The ground-state spin of Cu₁₄ as a triangulated polyhedron with 14 vertices

All 14 sites are Cu²⁺ (s = 1/2). H = Σ J Sᵢ·Sⱼ over 36 bonds (model values, cm⁻¹):
J = 20 on the path 1–2–…–14, 1–4, 1–5, 1–6, 2–4, 2–6, 2–7, 3–7, 3–8, 3–10, 4–10, 4–11, 5–11, 5–14, 6–13, 6–14, 7–13, 8–10, 8–13, 9–12, 9–13, 10–12, 11–14, 12–14
Without diagonalizing, which total spin from 0 to 7 has the least energy E(S)? M is the total Sᶻ.

Bounds are rounded outwards (lower ones down, upper ones up) unless marked “about”. Differences and the percentage come from the printed bounds.

Lieb–Mattis fails on the loop 1–2–4–1, with its 3 antiferromagnetic bonds. A best collinear state turns 2, 4, 5, 6, 8, 12 down and frustrates 12 bonds, for an energy −180 + 2×60 = −60 and |M| = 1. Others tie with it at |M| = 0. A matrix-product state certifies E(0) ≤ −144.78. Any sector with a lower bound above that is out.

Split H − 75M into solvable pieces and their symmetry images, whose minima add up to a lower bound. S(A) sums the spins on the sites A. M′ is a piece's own M:
  5 S(1,2,4)² − 15M′ is least at spin 1/2: 5×0.75 − 15×(1/2) = −3.75 [8 images]
  5 S(2,3,4)² − 15M′ is least at spin 1/2: 5×0.75 − 15×(1/2) = −3.75 [8 images]
  5 S(2,3,7)² − 15M′ is least at spin 1/2: 5×0.75 − 15×(1/2) = −3.75; likewise S(3,7,8)², S(5,11,14)² and S(11,12,14)²
  5 S(3,4,10)² − 7.5M′ is least at spin 1/2: 5×0.75 − 7.5×(1/2) = 0; likewise S(4,10,11)², S(6,7,13)² and S(6,13,14)²
Bonds in several pieces get their full J: 2×10 = 20 on 1–2, 1–4, 2–3, 2–4, 3–4, 3–7, 4–10 (and bonds equivalent by symmetry). The pieces' fields total 4×15 = 60 on 1, 9; 5×15 = 75 on 2, 5, 8, 12; 4×15 + 7.5 = 67.5 on 3, 7, 11, 14; 4×15 + 2×7.5 = 75 on 4, 6, 10, 13. The field missing on single spins costs at most 2×15×(1/2) + 4×7.5×(1/2) = 30. Subtract the squares' s(s+1) terms, 270. The sum is −8×3.75 − 8×3.75 − 4×3.75 − 30 − 270 = −375, so at M = S, E(S) ≥ −375 + 75S. That reaches −144.78 at S ≈ 3.07, and excludes S ≥ 4.

A moment bound minimizes ⟨H⟩ requiring only ⟨O†O⟩ ≥ 0 for spin polynomials O of a given degree (at degree 3, scalars and vectors on connected sites), and that S² acts as S(S+1) in the moments used. Optimality adds two facts about a sector's lowest state: ⟨[H, Sᵢ·Sⱼ×Sₖ]⟩ = 0, and ⟨[O, [H, O]]⟩ ≥ 0 for O = Σ c Sᵢ·Sⱼ. Certified bounds on E(S) (costs are for S = 0), with a dash where one wasn't run:
S | multiplets | degree 1 (21 moments, <0.1 s) ≥ | degree 2 (465, 0.5 s) ≥ | + optimality (465, 0.8 s) ≥ | + degree 3 (4049, 22 s) ≥ | trial ≤
0 | 429 | −243.46 | −151.86 | −150.60 | −146.42 | −144.78
1 | 1001 | −240.41 | −143.17 | −141.39 | −137.56 | −132.25
2 | 1001 | −223.31 | −121.87 | – | – | –
3 | 637 | −194.64 | −88.24 | – | – | –
The spins not listed are already excluded.

Degree 1 removes none; degree 2 removes S = 1, 2 and 3. E(0) is enclosed to 1.64 cm⁻¹ (1.1% of 144.78). So the ground state has S = 0. The lowest level of another spin lies between −137.56 + 144.78 = 7.22 and −132.25 + 146.42 = 14.17 cm⁻¹ higher. In H − hM, no higher spin crosses before h = 7.22 cm⁻¹, about 7.7 T at g = 2 (0.9337 cm⁻¹ per tesla).

Uncertified, symmetrized ⟨Sᵢ·Sⱼ⟩ at S = 0 in the last relaxation (trial state in brackets), for one bond of each symmetry class: −0.31 (−0.32) on 1–2, −0.21 (−0.20) on 1–4, −0.26 (−0.26) on 2–3, −0.10 (−0.09) on 2–4, −0.24 (−0.24) on 3–4, −0.08 (−0.06) on 3–7, −0.17 (−0.16) on 4–10.